Boundary terms in a cluster bound for the attractive Hubbard model on the triangular lattice at n = 4/3

Spin-½ electrons move on an infinite two-dimensional lattice. The bond vectors, in the lattice basis, are (1,0), (0,1), (1,1). Each site has six bonds.

  H = −Σ_bonds t T_ij + Σ_sites U d_i,

with T_ij = Σ_σ (c†_iσ c_jσ + h.c.), n_i = n_i↑ + n_i↓ and d_i = n_i↑ n_i↓. Here t = 1 and U = −6. There are n = 4/3 electrons per site, and e is the ground-state energy per site.

Take the cluster 00 01 10 11, with sites numbered 1 to 4 in that order. Sites are named by position, so 10 is the site at (1,0). Which equalities between the means of equivalent operators raise its lower bound on e most, once the weights of H's own terms are optimized?

Bounds are rounded outwards (lower ones down, upper ones up). Gaps and percentages come from the printed numbers.

Averaging a ground state over the lattice's symmetries keeps its energy and gives equivalent terms equal means. So if a cluster operator h has the same total coefficient, for each type of term, as one cell of H − μ Σ n_i, then e − (4/3)μ = ⟨h⟩, which is at least the lowest level λ of h over all sectors of particle number and Sᶻ. Each bound has its own best μ, and a cluster's means refer to a mixture of the lowest states of h with the right density. The cluster has the bonds 12 13 14 24 34. Equal weights give
  h = −0.6(T_12 + T_13 + T_14 + T_24 + T_34) − 1.5(d_1 + d_2 + d_3 + d_4) − μ[0.25(n_1 + n_2 + n_3 + n_4)],
and e ≥ −5.4043 at μ ≈ −1.15. The largest sector has 36 states. Some of the means that should agree are (uncertified)
  d_1 0.495, d_2 0.640;
  T_12 0.772, T_14 0.243;
  n_1 1.179, n_2 1.487.
The optimized weights, at μ = −1.27, round to
  h = −2.07(T_12 + T_13 + T_24 + T_34)/4 − 0.93 T_14 − 4.14(d_1 + d_4)/2 − 1.86(d_2 + d_3)/2 + 0.83(n_1 + n_4)/2 + 0.44(n_2 + n_3)/2.
With 0, 1, 2, … electrons the lowest levels are about 0.00, −1.25, −3.23, −3.13, −3.580, −3.21, −3.578, −3.21, −3.46. The proved minimum gives e ≥ −3.5796 − 1.27 × 4/3 ≥ −5.2730. A separate certificate, not shown, has less rounded coefficients, and its own minimum over all particle numbers gives −5.2719.

Upper bounds come from trial states. Uncorrelated sites, filled at random so as to minimize just the on-site terms, have energy −4. A BCS state (on-site pair amplitudes up to 0.39) gives e ≤ −4.6453. Separate strips holding 5/6 of the bonds, in matrix-product states of bond dimension 50, give e ≤ −4.5675. A gap is the distance from a lower bound to −4.6453, relative to the energy −4 + 4.6453 = 0.6453 gained over the uncorrelated sites.

If operators F and G are equivalent in the lattice, a multiple of F − G may be added to h, and the best one forces ⟨F⟩ = ⟨G⟩. Below, operators are averaged over the permutations generated by (2 3) and (1 4). We write S_i for the spin at i, P_ij = c†_i↑ c†_i↓ c_j↓ c_j↑ + h.c., X_ij = Σ_σ (c†_iσ c_jσ + h.c.) n_i,−σ, Y_ij = Σ_σ (c†_iσ c_jσ + h.c.)(n_i,−σ − n_j,−σ)² and R_kij = c†_k↑ c†_k↓ (c_i↓ c_j↑ + c_j↓ c_i↑) + h.c. For the five types of operator whose means disagree most, among simple ones on up to three orbitals, imposing just the most violated relation gives
  X_12 − X_14, with mean 0.110: e ≥ −5.1881;
  Y_14 − Y_12, with mean 0.106: e ≥ −5.2331;
  n_1 n_4 − n_1 n_2, with mean 0.078: e ≥ −5.2665;
  R_124 − R_214, with mean 0.074: e ≥ −5.2661;
  n_1 d_4 − n_2 d_1, with mean 0.070: e ≥ −5.2593.
Each step below makes such trials and keeps the best, reoptimizing all coefficients. An arrow is a translation, and ~ another symmetry.
step | F | G | their sites | ⟨F⟩, ⟨G⟩ before | both after | lower bound | its rise as a share of the starting gap
1 | X_12 | X_14 | 00 01 ~ 00 11 | 0.312, 0.202 | 0.260 | −5.1881 | 13%
2 | X_21 | X_12 | 01 00 ~ 00 01 | 0.322, 0.260 | 0.295 | −5.1345 | 8.6%
3 | P_12 | P_14 | 00 01 ~ 00 11 | 0.293, 0.236 | 0.256 | −5.1275 | 1.1%
4 | Y_14 | Y_12 | 00 11 ~ 00 01 | 0.469, 0.435 | 0.442 | −5.1229 | 0.7%
5 | R_124 | R_214 | 00 01 11 ~ 01 00 11 | 0.024, −0.029 | 0.030 | −5.1115 | 1.8%
6 | n_1 S_2·S_4 | n_2 S_1·S_4 | 00 01 11 ~ 01 00 11 | −0.027, −0.036 | −0.037 | −5.1092 | 0.4%
7 | n_1 d_4 | n_1 d_2 | 00 11 ~ 00 01 | 0.703, 0.689 | 0.699 | −5.1079 | 0.2%
8 | d_1 d_2 | d_1 d_4 | 00 01 ~ 00 11 | 0.303, 0.298 | 0.307 | −5.1055 | 0.4%

At step 2 the largest mismatch, 0.185 between R_124 and R_214, would have gained 0.0265, against 0.0536 for the one kept.

Optimizing the weights of H's terms imposes 3 relations and gives −5.2719. Whole families, with S_ij = ½ c†_i σ c_j + h.c. (σ being the Pauli matrices), add to that:
family | more relations | lower bound | share of that gap closed
+ X_ij | 2 | −5.1345 | 22%
+ n_k S_i·S_j | 1 | −5.2244 | 7.6%
+ S_i·S_j | 1 | −5.2310 | 6.5%
+ Y_ij | 1 | −5.2331 | 6.2%
+ d_k S_i·S_j | 1 | −5.2375 | 5.5%
+ d_i d_j | 1 | −5.2490 | 3.7%
+ S_k·S_ij | 1 | −5.2556 | 2.6%
+ n_i d_j | 2 | −5.2593 | 2.0%
+ R_kij | 1 | −5.2661 | 0.9%
+ n_i n_j | 1 | −5.2665 | 0.9%
+ n_k T_ij | 1 | −5.2715 | 0.1%
+ the families on up to two orbitals together | 9 | −5.1080 | 26%
+ the families on up to three orbitals together | 15 | −5.1010 | 27%
The first eight families' largest mismatches at the optimized weights are X_12 0.312 against X_14 0.202; n_1 S_2·S_4 −0.040 against n_2 S_1·S_4 −0.073; S_1·S_2 −0.037 against S_1·S_4 −0.059; Y_14 0.615 against Y_12 0.509; d_1 S_2·S_4 −0.020 against d_2 S_1·S_4 −0.033; d_1 d_4 0.356 against d_1 d_2 0.306; S_2·S_14 −0.075 against S_1·S_24 −0.089; n_1 d_4 0.765 against n_2 d_1 0.695.
The families P_ij and d_k T_ij, with two relations in all, gain next to nothing alone and have no row. The last row took 0.1 s from a warm start, and the eight chosen relations reach 97% of its gain over their starting point.

The gap 0.4557 of the best bound splits among the terms of H by the difference of their uncertified means:
term | coefficient per site | mean in the bound | in the best trial state | part of the gap
d_i | −6 | 0.5603 | 0.5956 | −0.212
T_ij | −3 | 0.5798 | 0.3573 | 0.668

Result: −5.1010 ≤ e ≤ −4.6453, a gap of 71%. The lower bound comes from adding the families on up to three orbitals together, by a separate certificate that is not shown.